Proving Temple's hypothesis for ¹Σ⁺, ³Σ⁺ and ³Π in CHeH⁷⁺ (line with spacings R and 3R/2, R = 0.8 bohr)

Two electrons move in the continuum around fixed nuclei: He, C and H lie on a line in that order, with spacings R and 3R/2, where R = 0.8. In atomic units Ĥ = h₁ + h₂ + 1/r₁₂, with h = −∇²/2 − 2/r_He − 6/r_C − 1/r_H. Energies omit the nuclear repulsion, 12/0.8 + 6/1.2 + 2/2 = 21. The point group is C∞v, of whose rotations about the z axis only multiples of 45° are used to sort the states. In each of the sectors ¹Σ⁺ (totally symmetric), ³Σ⁺ and ³Π (transforming like x), the levels are E₀ ≤ E₁ ≤ …, with each multiplet counted once. How much repulsion must a bound on E₁ keep for Temple's inequality to bound E₀?

Bounds are rounded outwards (lower ones and ρ down, upper ones up). Gaps and widths come from the printed numbers, and the gaps are rounded up.

For a normalized ψ of K symmetrized correlated Gaussians, λ = ⟨Ĥ⟩ is an upper bound and r = (Ĥ − λ)ψ is the residual. If λ < ρ ≤ E₁, then (Ĥ − E₀)(Ĥ − ρ) ≥ 0, which gives Temple's E₀ ≥ λ − ‖r‖²/(ρ − λ). Even with half its kinetic energy, h is certified to stay above −42. So with T the electrons' kinetic energy and any s > 0, Ĥ + c ≥ (T + s)/2 for c = 84 + s/2. Dividing the product by Ĥ + c discounts the residual's short wavelengths, and gives the weighted bound E₀ ≥ λ − μ(ρ + c)/(ρ − λ) for a certified μ ≥ 2⟨r|(T + s)⁻¹|r⟩. Both norms are rounded up far enough to cover the rounding of λ.

The states of h below −2.04 are counted by the eigenvalues above 1 of its Birman–Schwinger kernel. Expanding that in 1950 Sturmians, with a bound on the rest, shows that eigenvalue number 31 is at most 0.936, so there are only 30: 10×σ + 6×π + 3×δ + φ. Gaussian orbitals |i⟩ approximate those, and 6×σ + 3×π + δ more, marked °, allow for correlation. Bounds on their residuals prove h ≥ Σ eᵢ|i⟩⟨i| − 2.04(1 − P), where P projects on all 44. These are the main ones used below, with their radius about the centre of charge, their mean inverse distance from each kind of centre (which shows where they sit) and their e:

orbital | √⟨r²⟩ | ⟨1/r_He⟩ | ⟨1/r_C⟩ | ⟨1/r_H⟩ | e
1σ | 0.292 | 1.27 | 5.99 | 0.83 | −21.353
2σ | 0.811 | 2.55 | 1.62 | 0.59 | −9.196
1π | 0.818 | 1.08 | 1.63 | 0.73 | −7.292
3σ | 0.991 | 0.76 | 1.58 | 1.26 | −7.155
4σ | 1.2 | 1.15 | 1.03 | 0.99 | −4.862
2π | 1.4 | 0.92 | 0.90 | 0.70 | −4.263
5σ | 1.6 | 1.00 | 0.93 | 0.68 | −4.245
6σ | 1.9 | 0.61 | 0.87 | 0.79 | −3.702
3π | 1.8 | 0.63 | 0.83 | 0.57 | −3.693
4π | 2.1 | 0.59 | 0.57 | 0.62 | −2.612
5π | 2.6 | 0.53 | 0.52 | 0.43 | −2.418
9σ | 2.9 | 0.54 | 0.52 | 0.39 | −2.394
10σ | 3.2 | 0.37 | 0.50 | 0.47 | −2.180
12σ° | 1.8 | 0.64 | 1.12 | 1.46 | −0.764
13σ° | 1.5 | 2.85 | 1.24 | 0.60 | −0.408
8π° | 1.3 | 1.26 | 1.67 | 0.71 | −0.281
14σ° | 1.2 | 2.09 | 2.63 | 0.80 | 0.484
16σ° | 0.56 | 1.97 | 7.63 | 0.76 | 10.844

Without repulsion a configuration has its bare energy, the sum of its e. A state with an electron outside P is only known to lie above −21.353 − 2.04 = −23.393, a ceiling on every bound from these orbitals. Bazley's projection restores part of the repulsion: by Cauchy–Schwarz, 1/r₁₂ is at least the operator that is (Q r₁₂ Q)⁻¹ on a set Q of configurations and 0 elsewhere, so that replacement lowers every level. A bound is set either by an eigenvalue of the matrix inside Q or by something left outside. Q starts from the lowest two configurations. Each later step adds the lowest one outside if that holds the bound down, and otherwise the one that gains most at that step. The first few give a certificate: with their bare energies D on a diagonal and a rounded matrix M ≥ Q r₁₂ Q, completing squares in D + M⁻¹ − x leaves as many negative ones as there are eigenvalues below x. That is done with the exact M⁻¹ and shown rounded, without terms under 0.0005, and rounding M and x can leave it a little below the table's row for the same configurations. The conclusions use each table's last row, and not these short certificates. Each table also shows how far below λ the two bounds on E₀ fall with that ρ, rounded up.

¹Σ⁺ has 16·17/2 (σ⊗σ) + 9·10/2 (π⊗π) + 4·5/2 (δ⊗δ) + 1·2/2 (φ⊗φ) = 192 configurations. With K = 128 (14 s), λ = −39.1106709, ‖r‖² = 6.71, s = 20, c = 94 and μ = 5.87×10⁻⁶.

added to Q | its bare energy | ρ set by | ρ | ρ − λ | Temple gap | weighted gap
nothing |  | 1σ 2σ | −30.549 | 8.5616709 | 0.784 | 0.0000436
(1σ)² | −21.353 − 21.353 = −42.706 | 1σ 2σ | −30.549 | 8.5616709 | 0.784 | 0.0000436
1σ 2σ | −21.353 − 9.196 = −30.549 | Q's matrix | −29.276 | 9.8346709 | 0.683 | 0.0000387
1σ 5σ | −21.353 − 4.245 = −25.598 | Q's matrix | −29.224 | 9.8866709 | 0.679 | 0.0000385
1σ 16σ° | −21.353 + 10.844 = −10.509 | Q's matrix | −29.205 | 9.9056709 | 0.678 | 0.0000384
1σ 13σ° | −21.353 − 0.408 = −21.761 | Q's matrix | −29.181 | 9.9296709 | 0.676 | 0.0000384
1σ 9σ | −21.353 − 2.394 = −23.747 | Q's matrix | −29.150 | 9.9606709 | 0.674 | 0.0000383
all 192 |  | Q's matrix | −29.038 | 10.0726709 | 0.667 | 0.0000379

Dropping the repulsion already gives ρ > λ. For the first three, with x = −29.226:

rows of M | rows of M⁻¹, to four decimals | diagonal of D + M⁻¹ − x
0.367  −0.066  −0.013 | 2.7712  0.2460  0.0608 | −10.7088
−0.066  0.801  −0.233 | 0.2460  1.3280  0.2037 | 0.0050
−0.013  −0.233  1.535 | 0.0608  0.2037  0.6829 | 4.3109

The quadratic form is about −10.709(v₁ − 0.023v₂ − 0.006v₃)² + 4.311(v₃ + 0.048v₂)² + 0.0009v₂². Outside Q nothing is below 1σ 3σ at −28.508, so E₁ ≥ −29.226, against the table's −29.224.

³Σ⁺ has 16·15/2 (σ⊗σ) + 9·8/2 (π⊗π) + 4·3/2 (δ⊗δ) = 162 configurations. With K = 256 (44 s), λ = −29.205118, ‖r‖² = 4.94, s = 20, c = 94 and μ = 1.31×10⁻⁵.

added to Q | its bare energy | ρ set by | ρ | ρ − λ | Temple gap | weighted gap
nothing |  | 1σ 3σ | −28.508 | 0.697118 | 7.09 | 0.001231
1σ 2σ | −21.353 − 9.196 = −30.549 | 1σ 3σ | −28.508 | 0.697118 | 7.09 | 0.001231
1σ 3σ | −21.353 − 7.155 = −28.508 | Q's matrix | −27.455 | 1.750118 | 2.83 | 0.000499
1σ 6σ | −21.353 − 3.702 = −25.055 | Q's matrix | −27.417 | 1.788118 | 2.77 | 0.000488
1σ 14σ° | −21.353 + 0.484 = −20.869 | Q's matrix | −27.407 | 1.798118 | 2.75 | 0.000486
1σ 10σ | −21.353 − 2.180 = −23.533 | Q's matrix | −27.391 | 1.814118 | 2.73 | 0.000481
1σ 12σ° | −21.353 − 0.764 = −22.117 | Q's matrix | −27.380 | 1.825118 | 2.71 | 0.000479
all 162 |  | Q's matrix | −27.322 | 1.883118 | 2.63 | 0.000464

Dropping the repulsion already gives ρ > λ. For the first three, with x = −27.418:

rows of M | rows of M⁻¹, to four decimals | diagonal of D + M⁻¹ − x
0.846  −0.039  0.036 | 1.1848  0.0436  −0.0171 | −1.9462
−0.039  0.953  −0.274 | 0.0436  1.0991  0.1671 | 0.0091
0.036  −0.274  1.793 | −0.0171  0.1671  0.5836 | 2.9466

The quadratic form is about 2.947(v₃ − 0.006v₁ + 0.057v₂)² − 1.946(v₁ − 0.023v₂)² + 0.0007v₂². Outside Q nothing is below 1σ 4σ at −26.215, so E₁ ≥ −27.418, against the table's −27.417.

³Π has 16·9 (σ⊗π) + 9·4 (π⊗δ) + 4·1 (δ⊗φ) = 184 configurations. With K = 256 (72 s), λ = −27.245646, ‖r‖² = 6.00, s = 20, c = 94 and μ = 2.27×10⁻⁵. This ψ also reaches ³Φ, which Bazley's bound puts above −23.393.

added to Q | its bare energy | ρ set by | ρ | ρ − λ | Temple gap | weighted gap
nothing |  | 1σ 2π | −25.616 | 1.629646 | 3.69 | 0.000953
1σ 1π | −21.353 − 7.292 = −28.645 | 1σ 2π | −25.616 | 1.629646 | 3.69 | 0.000953
1σ 2π | −21.353 − 4.263 = −25.616 | 1σ 3π | −25.046 | 2.199646 | 2.73 | 0.000712
1σ 3π | −21.353 − 3.693 = −25.046 | Q's matrix | −24.854 | 2.391646 | 2.51 | 0.000657
1σ 5π | −21.353 − 2.418 = −23.771 | Q's matrix | −24.829 | 2.416646 | 2.49 | 0.000650
1σ 8π° | −21.353 − 0.281 = −21.634 | Q's matrix | −24.797 | 2.448646 | 2.46 | 0.000642
1σ 4π | −21.353 − 2.612 = −23.965 | Q's matrix | −24.796 | 2.449646 | 2.45 | 0.000642
all 184 |  | Q's matrix | −24.784 | 2.461646 | 2.44 | 0.000639

Dropping the repulsion already gives ρ > λ. For the first three, with x = −24.855:

rows of M | rows of M⁻¹, to four decimals | diagonal of D + M⁻¹ − x
0.825  −0.043  −0.241 | 1.2665  0.0399  0.1790 | −2.5235
−0.043  1.316  0.011 | 0.0399  0.7612  0.0007 | 0.0002
−0.241  0.011  1.703 | 0.1790  0.0007  0.6125 | 0.4215

The quadratic form is about −2.524(v₁ − 0.016v₂ − 0.071v₃)² + 0.434(v₃ + 0.008v₂)² + 0.0008v₂². Outside Q nothing is below 1σ 4π at −23.965, so E₁ ≥ −24.855, against the table's −24.854.

Below, E₀ is enclosed by λ and the smallest gap. Separate Ritz calculations bound E₁ from above. The width of E₀'s enclosure is given relative to the ionization energy (the ion's ground energy, from a separate trial function, less this level's upper bound: −21.348 + 39.110 = 17.762 for ¹Σ⁺, −21.348 + 29.205 = 7.857 for ³Σ⁺, −21.348 + 27.245 = 5.897 for ³Π).

sector | leading configurations of E₀ → E₁ (uncertified) | E₀ | width | E₁ | E₁ − E₀
¹Σ⁺ | (1σ)² (99%) → 1σ 2σ (98%) | [−39.1107088, −39.1106709] | 0.00021% | [−29.038, −28.982] | [10.072, 10.129]
³Σ⁺ | 1σ 2σ (99%) → 1σ 3σ (98%) | [−29.205582, −29.205118] | 0.0059% | [−27.322, −27.303] | [1.883, 1.903]
³Π | 1σ 1π (98%) → 1σ 2π (98%) | [−27.246285, −27.245646] | 0.011% | [−24.784, −24.759] | [2.461, 2.488]

The second Ritz value of ψ's Gaussians, −28.893 in ¹Σ⁺ and −24.738 in ³Π, is above E₁ and would be a false ρ. The lowest triplet is ³Σ⁺, as the same methods give ³Π ≥ −27.246285, ³Δ ≥ −24.455 and at least −23.393 in every other sector.